How many s, p, d and f electrons does Bk⁵¹⁺ have?

Bk⁵¹⁺ (palladium-like berkelium) has 46 electrons and a fixed nucleus, with H = Σᵢ(−½∇ᵢ² − 97/rᵢ) + W (continuum, nonrelativistic, atomic units), where W sums 1/rᵢⱼ over 1035 pairs. Let n count the electrons with orbital angular momentum l. Bound ⟨n⟩ in an exact ground state, of energy E.

Bounds are rounded outwards (lower ones down, upper ones up). The gap and percentages come from the printed numbers.

The Hartree–Fock determinant [Kr] 4d¹⁰ ¹S gives E ≤ −27312. So for any number t, a lower bound L on H + tn gives, in the ground state, t⟨n⟩ ≥ L − E ≥ L + 27312. Smearing the 46 electrons to Gaussians of width s lowers their repulsion, and their difference from a screening charge (charges q shaped like exp(−r²/a²)) has a positive Coulomb energy. Dropping that square gives Onsager's inequality W ≥ Σᵢu(rᵢ) − D, with u(r) = maxₛ[Σq erf(r/√(a² + s²))/r − 1/(√(2π)s)] and D = ΣΣqq′/√(π(a² + a′²)). That leaves independent electrons, whose lowest levels we add up. At t = 0, (q, a) = (1.7, 0.015), (5.4, 0.041), (15.9, 0.1), (23, 0.26) gives D ≤ 5799.33 (the unrounded sum of self-energies near 76.9, 284, 1009, 812 and cross terms near 237, 302, 169, 896, 532, 1481). At a few radii, with one term for each Gaussian and the smeared electron's self-energy last, adding the terms as rounded:

r | best s | u(r) | screened charge 97 − ru
0.01 | 0.011 | 94 + 141 + 178 + 100 − 36 = 477 | 92.2
0.02 | 0.013 | 72 + 132 + 176 + 99 − 31 = 448 | 88.0
0.05 | 0.022 | 33.7 + 94.1 + 162.2 + 98.3 − 18.1 = 370.2 | 78.5
0.1 | 0.036 | 17.0 + 53.5 + 129.9 + 94.3 − 11.1 = 283.6 | 68.6
0.2 | 0.065 | 8.5 + 27.0 + 78.1 + 81.5 − 6.1 = 189.0 | 59.2
0.5 | 0.18 | 3.40 + 10.80 + 31.78 + 44.83 − 2.22 = 88.59 | 52.7

Lower bounds on the filled levels of −½∇² − 97/r + u are 1s² −4244.39, 2s² −827.16, 2p⁶ −806.40, 3s² −281.32, 3p⁶ −271.09, 3d¹⁰ −251.75, 4s² −129.98, 4p⁶ −125.16, 4d¹⁰ −116.30, so E ≥ −21862.10 − 5799.33 ≥ −27662. That gap, 350 or 1.3% of the upper bound's size, gets divided by t, so t can't be small, while a large t distorts the atom.

The term tn shifts every level of one l by t, so t > 0 bounds the count from below and t < 0 from above. Each time the screening is refitted and the levels are refilled. An l that the determinant leaves empty is only lowered. The table has the best t of a round series, and, if that gives information, a smaller and a larger one.

l | t | L | count
s | 100 | −27012 | ≥ 3.0
s | 200 | −26458 | ≥ 4.2
s | 500 | −25258 | ≥ 4.1
s | −50 | −28077 | ≤ 15.3
s | −100 | −28664 | ≤ 13.6
s | −200 | −30838 | ≤ 17.7
p | 70 | −26700 | ≥ 8.7
p | 150 | −25740 | ≥ 10.4
p | 300 | −24730 | ≥ 8.6
p | −30 | −28202 | ≤ 29.7
p | −70 | −29068 | ≤ 25.1
p | −150 | −31404 | ≤ 27.3
d | 70 | −26846 | ≥ 6.6
d | 150 | −26050 | ≥ 8.4
d | 300 | −25781 | ≥ 5.1
d | −30 | −28262 | ≤ 31.7
d | −70 | −29141 | ≤ 26.2
d | −150 | −31381 | ≤ 27.2
f | −30 | −27882 | ≤ 19.0
f | −70 | −28463 | ≤ 16.5
f | −150 | −29903 | ≤ 17.3

With the s levels raised by 200, (q, a) = (1.7, 0.015), (5.5, 0.042), (14.1, 0.098), (24.6, 0.25) gives D ≤ 5717.55 and, per electron, the lower bounds 1s² −4050.35, 2p⁶ −810.53, 2s² −630.88, 3p⁶ −272.65, 3d¹⁰ −253.69, 4p⁶ −125.52, 4d¹⁰ −116.69, 4f⁴ −105.40, so H + tn ≥ −20740.06 − 5717.55 ≥ −26458. Compared with t = 0, the filling has 4 more in 4f, with 2 fewer in 3s and 2 fewer in 4s. Hence the s count is ≥ (−26458 + 27312)/200 ≥ 4.2.

With the p levels lowered by 70, (q, a) = (1.9, 0.016), (6.7, 0.046), (19.2, 0.12), (17.8, 0.34) gives D ≤ 5414.98 and, per electron, the lower bounds 1s² −4258.95, 2p⁶ −888.57, 2s² −838.89, 3p⁶ −350.05, 3s² −290.03, 3d¹⁰ −261.24, 4p⁶ −200.76, 5p⁶ −144.76, 4s² −135.46, 4d⁴ −122.19, so H + tn ≥ −23652.66 − 5414.98 ≥ −29068. Compared with t = 0, the filling has 6 more in 5p, with 6 fewer in 4d. Hence the p count is ≤ (−29068 + 27312)/(−70) ≤ 25.1.

With the d levels lowered by 70, (q, a) = (2, 0.016), (8.3, 0.052), (19.4, 0.13), (16.1, 0.38) gives D ≤ 5397.77 and, per electron, the lower bounds 1s² −4260.00, 2s² −838.68, 2p⁶ −818.51, 3d¹⁰ −331.52, 3s² −290.62, 3p⁶ −280.61, 4d¹⁰ −192.83, 5d⁸ −140.73, so H + tn ≥ −23742.66 − 5397.77 ≥ −29141. Compared with t = 0, the filling has 8 more in 5d, with 2 fewer in 4s and 6 fewer in 4p. Hence the d count is ≤ (−29141 + 27312)/(−70) ≤ 26.2.

Taking the best rows, and that each count lies between 0 and 46:

l | determinant | certified
s | 2 + 2 + 2 + 2 | 4.2 to 13.6
p | 6 + 6 + 6 | 10.4 to 25.1
d | 10 + 10 | 8.4 to 26.2
f | 0 | 0.0 to 16.5

The lower bounds account for 23.0 of the 46 electrons, or 50%. The table shows a positive mean count for s, p and d, and leaves that open for f.